Weighted clusters for the mixed-field Ising antiferromagnet on the checkerboard lattice, J = (1, 1), g = 3, h = 3

Spins 1/2 with Pauli matrices X, Y, Z sit on the infinite checkerboard lattice (a square lattice with both diagonals in every other square). Its 2D cell has two sites (A1, A2), and A2(1,0) is A2 shifted by (1,0) cells. Each cell's six bonds form two symmetry classes:
class 1, J₁ = 1: A1–A2, A1–A2(1,0), A1–A2(0,1), A1–A2(1,1) (making a connected net)
class 2, J₂ = 1: A1–A1(0,1), A2–A2(1,0) (making chains)
H = Σ J ZᵢZⱼ − h Σ Xᵢ − g Σ Zᵢ counts each bond once, with g = 3 and h = 3. Bound the ground-state energy per site, e.

Bounds are rounded outwards (lower ones down, upper ones up), and a tiny safety margin can shift even round values. Unless stated otherwise, gaps and percentages come from the printed numbers.

Let z₁, z₂ be the means of ⟨ZZ⟩ over each class, x that of ⟨X⟩ over the sites and m that of ⟨Z⟩ over the sites. Then e = 2z₁ + z₂ − 3x − 3m. A site's X term anticommutes with its half of its bonds plus its Z term, of norm 6. Their squares add, so e ≥ −√(3² + 6²) ≥ −6.7083.

Any state bounds e from above. These repeat a unit along the given cell vectors, perhaps with commuting or disjoint gates on top, so that interval arithmetic can evaluate them on the infinite lattice.
optimized unit | repeated by | e ≤
two unentangled spins | (1,0) (0,1) | −3.4952
two spins with 6 commuting gates exp(−iθSᶻSᶻ), one a bond, in local axes | (1,0) (0,1) | −3.6355
one 16-site cluster | (2,−2) (1,3) | −3.6039
one 16-site cluster joined by three 4-site gates | (2,−2) (1,3) | −3.6427

For Anderson's cluster bound, spread one cell's total couplings, 4 for z₁, 2 for z₂, −6 for x and −6 for m, over the matching terms in a cluster, to make an operator W. Averaged over its symmetry copies, ⟨W⟩ = 2e in the ground state, so e ≥ λ/2 for its lowest eigenvalue λ. The weights can be tuned, and other terms added with weights that cancel over equivalent places, since neither changes that average. These are six of 50 clusters tried with tuned weights, each the best trade-off of bound and simplicity in its size range, except III, picked as a weaker contrast:
I, a tetrahedron: A1, A2, A1(0,−1), A2(1,0)
II, A1 with its six neighbours: A1, A1(0,1), A1(0,−1), A2, A2(1,0), A2(0,1), A2(1,1)
III, a tetrahedron with four of its twelve neighbours: A1, A2, A1(0,−1), A2(1,0), A1(0,1), A2(−1,0), A1(0,−2), A2(2,0)
IV, A1 with its six neighbours and two further sites: A1, A1(0,1), A1(0,−1), A2, A2(1,0), A2(0,1), A2(1,1), A1(1,0), A1(−1,0)
V, a class-2 bond with its eight neighbours: A1, A1(0,1), A2(0,1), A2(1,1), A1(0,−1), A1(0,2), A2, A2(1,0), A2(0,2), A2(1,2)
VI, a class-1 square with its eight neighbours: A1, A2, A1(−1,0), A2(0,1), A1(0,1), A1(0,−1), A2(1,0), A2(−1,0), A1(−1,1), A1(−1,−1), A2(1,1), A2(−1,1)

The table has certified lower bounds on e, with the number of free weights in brackets. The gap is from a row's best bound to the best trial state's energy, relative to that energy's magnitude, 3.6427.
cluster | sites | bonds by class | equal weights | tuned weights | added pair terms | added three-site terms | gap | seconds
I | 4 | 4+2 | −3.7376 | none free | none free | none free | 2.6% | <0.1
II | 7 | 8+4 | −3.8249 | −3.6730 (6) | −3.6555 (15) | −3.6553 (39) | 0.35% | 0.7
III | 8 | 4+6 | −4.2911 | −3.7228 (3) | −3.6898 (8) | −3.6893 (12) | 1.3% | 0.8
IV | 9 | 12+4 | −3.8372 | −3.6700 (9) | −3.6551 (37) | −3.6548 (169) | 0.33% | 15
V | 10 | 12+6 | −3.8081 | −3.6607 (11) | −3.6533 (38) | −3.6532 (174) | 0.29% | 45
VI | 12 | 16+8 | −3.8012 | −3.6566 (4) | −3.6504 (22) | not run | 0.21% | 5
On VI, tuned weights close 91% of the gap from −3.8012 and added pair terms 3.9%. The 7 sites of II beat the 8 of III by 0.034.

Number the sites of V from 1 to 10. Each row's terms share its weight evenly.
for | terms | equal weight | mean in a ground state of that W | tuned weight
z₁ | 1–3, 1–4, 2–3, 2–4 | 4/3 | −0.215 | 2.13
z₁ | 1–7, 1–8, 2–9, 2–10 | 4/3 | −0.219 | 1.62
z₁ | 5–7, 5–8, 6–9, 6–10 | 4/3 | 0.117 | 0.25
z₂ | 1–2 | 1/3 | −0.127 | 0.87
z₂ | 1–5, 2–6 | 2/3 | −0.219 | 0.76
z₂ | 3–4 | 1/3 | 0.311 | 0.24
z₂ | 7–8, 9–10 | 2/3 | 0.117 | 0.13
x | 1, 2 | −1.2 | 0.899 | −5.29
x | 3, 4 | −1.2 | 0.773 | −0.61
x | 5, 6 | −1.2 | 0.859 | −0.04
x | 7, 8, 9, 10 | −2.4 | 0.859 | −0.06
m | 1, 2 | −1.2 | −0.200 | −3.83
m | 3, 4 | −1.2 | 0.596 | −1.08
m | 5, 6 | −1.2 | 0.448 | −0.35
m | 7, 8, 9, 10 | −2.4 | 0.448 | −0.74
Equal weights let m be −0.200 on site 1 but 0.596 on the equivalent site 3. Tuning gives these two terms the weights −1.9 and −0.54, and both means become 0.300 in a mixture of the tuned W's lowest states. With these rounded weights, interval Cholesky factorization proves W ≥ −7.3214, so e ≥ −3.6607.

That optimum still tells apart operators that the lattice makes equivalent. Added terms equalize the sets (a) and (b) in turn, each the best of up to four tried, using five of the 27 further free weights.
set | added terms | mean just before its turn | weight
(a) | Y₁Y₂ | 0.121 | −0.072
(a) | Y₂Y₆, Y₁Y₅ | 0.112 | −0.181
(a) | Y₃Y₄ | 0.168 | 0.175
(a) | Y₇Y₈, Y₉Y₁₀ | 0.170 | 0.078
(b) | Y₁Y₃, Y₁Y₄, Y₂Y₃, Y₂Y₄ | 0.120 | −0.138
(b) | Y₁Y₇, Y₁Y₈, Y₂Y₉, Y₂Y₁₀ | 0.120 | −0.019
(b) | Y₅Y₇, Y₅Y₈, Y₆Y₉, Y₆Y₁₀ | 0.155 | 0.157
The 15 earlier weights are now 1.897, 1.664, 0.439, 0.774, 0.632, 0.35, 0.244, −5.332, −0.378, −0.083, −0.207, −3.688, −0.992, −0.384, −0.936. With this rounding, W ≥ −7.3092, so e ≥ −3.6546, a gain of 0.0061. With unrounded weights, the two steps bring 87% and 13% of the gain. The table's −3.6533 comes from a separate certificate, with all 38 free weights tuned to seven decimals.

The best lower bound is the table's entry for VI with added pair terms, whose certificate isn't printed. So −3.6504 ≤ e ≤ −3.6427, which is 0.1475 to 0.1552 below the unentangled state's −3.4952. Diagonalizing 16 sites with periods (2,2) (2,−2) gives an uncertified −3.6474.
uncertified mean | optimum of cluster VI | best trial state | difference × coefficient in e
z₁ | 0.0022 | 0.0024 | 0.0004
z₂ | −0.0160 | 0.0051 | 0.0211
x | 0.9112 | 0.9144 | −0.0096
m | 0.3017 | 0.3031 | −0.0042
The last column adds up to 0.0077, which is cluster VI's gap.

Retuning cluster V, without added terms, at other values of h gives these bounds, beside its uncertified means:
h | e ≥ | z₁ | z₂ | x | m
0 | −1.5001 | 0.00 | 0.00 | 0.00 | 0.50
1 | −1.9614 | −0.05 | −0.04 | 0.73 | 0.37
2 | −2.7730 | −0.03 | −0.02 | 0.86 | 0.33
4 | −4.5813 | −0.01 | −0.005 | 0.93 | 0.28
5 | −5.5206 | −0.01 | −0.01 | 0.95 | 0.25
7 | −7.4324 | −0.01 | −0.01 | 0.96 | 0.22
Used as a trial state at another h, the original ground state has energy e + (−x)(h − 3), which can't be below that row's bound. Since e ≤ −3.6427, h = 4 gives x ≤ (−4.5813 + 3.6427)/(−1) ≤ 0.939 and h = 2 gives x ≥ (−2.7730 + 3.6427)/1 ≥ 0.869.